The transverse-field Ising model on a polyhedron of 12 triangles and 5 quadrilaterals, at Γ = 0.5

With Pauli matrices on 13 sites, H = C − Γ Σ Xᵢ and C = Σ J ZᵢZⱼ over 28 bonds:
J = 1 on the path 1–2–…–13, 1–3, 1–4, 1–7, 2–8, 2–9, 3–5, 3–9, 4–6, 5–11, 5–12, 6–12, 7–13, 8–10, 9–11, 10–13, 11–13
Bound the lowest energy E₀.

Bounds are rounded outwards (lower ones down, upper ones up), and the values g(b) are rounded down before they are summed. Errors come from the printed bounds.

C is least, −16, in 4 configurations, such as {2,4,5,7,9,10,12} down, which frustrates 1–3, 2–9, 4–5, 5–12, 9–10, 11–13. So −16 − 13×0.5 = −22.5 ≤ E₀ ≤ −16. Give each site half of its bonds' energy, of size at most ½Σ|J|. Xᵢ anticommutes with that, so E₀ ≥ −9×√(0.5² + 2²) − 4×√(0.5² + 2.5²) ≥ −28.753. That ignores frustration. Sharing out only 0.15C, and bounding the rest by C's minimum, E₀ ≥ −0.85×16 − 9×√(0.5² + 0.3²) − 4×√(0.5² + 0.375²) ≥ −21.348.

No off-diagonal element is positive, so E₀ ≥ min Hψ/ψ over configurations, for any ψ > 0 (Barta). Take ψ = r^(C/2) with r = 0.64. If flipping site i raises C by 2bᵢ, then Hψ/ψ = Σ g(bᵢ) with g(b) = −b/2 − 0.5×0.64ᵇ, which is at least −2.554 at b = 5, −2.084 at 4, −1.632 at 3, −1.205 at 2, −0.82 at 1, −0.5 at 0, −0.282 at −1, −0.221 at −2, −0.408 at −3, −0.981 at −4, −2.157 at −5. The worst configuration at 7 of the 20 values of C:
C | configurations | down spins of the worst | Hψ/ψ
−16 | 4 | {2,4,5,7,9,10,12} | 3g(4) + 2g(3) + 6g(2) + 2g(1) ≥ −18.386
−14 | 8 | {2,3,4,7,10,12} | 4g(4) + 5g(2) + 3g(1) + g(−1) ≥ −17.103
−12 | 66 | {2,4,7,10,12} | 5g(4) + 4g(2) + 4g(−1) ≥ −16.368
−4 | 1114 | {2,4,7,10} | 4g(4) + 2g(2) + 2g(0) + 2g(−1) + 2g(−3) + g(−4) ≥ −14.107
4 | 796 | {2,4,7} | 3g(4) + g(2) + 2g(0) + g(−1) + g(−2) + 2g(−3) + 2g(−4) + g(−5) ≥ −13.895
10 | 176 | {1,5} | g(5) + g(4) + g(0) + g(−1) + 4g(−2) + g(−3) + 3g(−4) + g(−5) ≥ −11.812
28 | 2 | {} | 9g(−4) + 4g(−5) ≥ −17.457
The other 13 values of C give at least −15.555, so Barta's bound is E₀ ≥ −18.386.

The eigenvector certifies −16.83525 ≤ E₀ ≤ −16.83524. It has mean X ≈ 0.26, and weight ≈ 0.76 on the 4 minima of C. Optimized Barta and Rayleigh bounds, with sizes counted after symmetry, and errors from that upper end relative to the 0.83524 that it gains below −16:
  log ψ ∝ C (1 parameter): −18.361 (183%) and −16.531 (36%)
  a weight per bond (5 parameters): −17.514 (81%) and −16.659 (21%)
  + ZᵢZⱼ at distance 2 (13 parameters, 0.3 s): −16.956 (14%) and −16.797 (4.6%)
  + all ZᵢZⱼ (16 parameters): −16.935 (12%) and −16.811 (2.9%)
  + any function of each bᵢ (25 parameters, 0.3 s): −16.879 (5.2%) and −16.821 (1.7%)
Minimizing ⟨H⟩ subject only to ⟨O†O⟩ ≥ 0 needs no enumeration. It gives −17.986 (138%; 52 moments) with O spanned by 1 and single Paulis, −17.376 (65%; 135 moments) with bond ZZ too and −16.8432 (0.95%; 1047 moments, 2 s) with all bond strings.

The two simple lower bounds at other fields, each retuned, with wC shared out among the sites and the rest bounded by C's minimum:
Γ | w | anticommutation ≥ | r | Barta ≥ | E₀ ≤
0.25 | 0.1 | −18.70 | 0.55 | −16.89 | −16.20
1 | 0.3 | −26.70 | 0.7322 | −22.33 | −19.44
3 | 0.95 | −48.07 | 0.8683 | −43.83 | −41.04
10 | 1 | −133.02 | 0.9534 | −131.73 | −130.66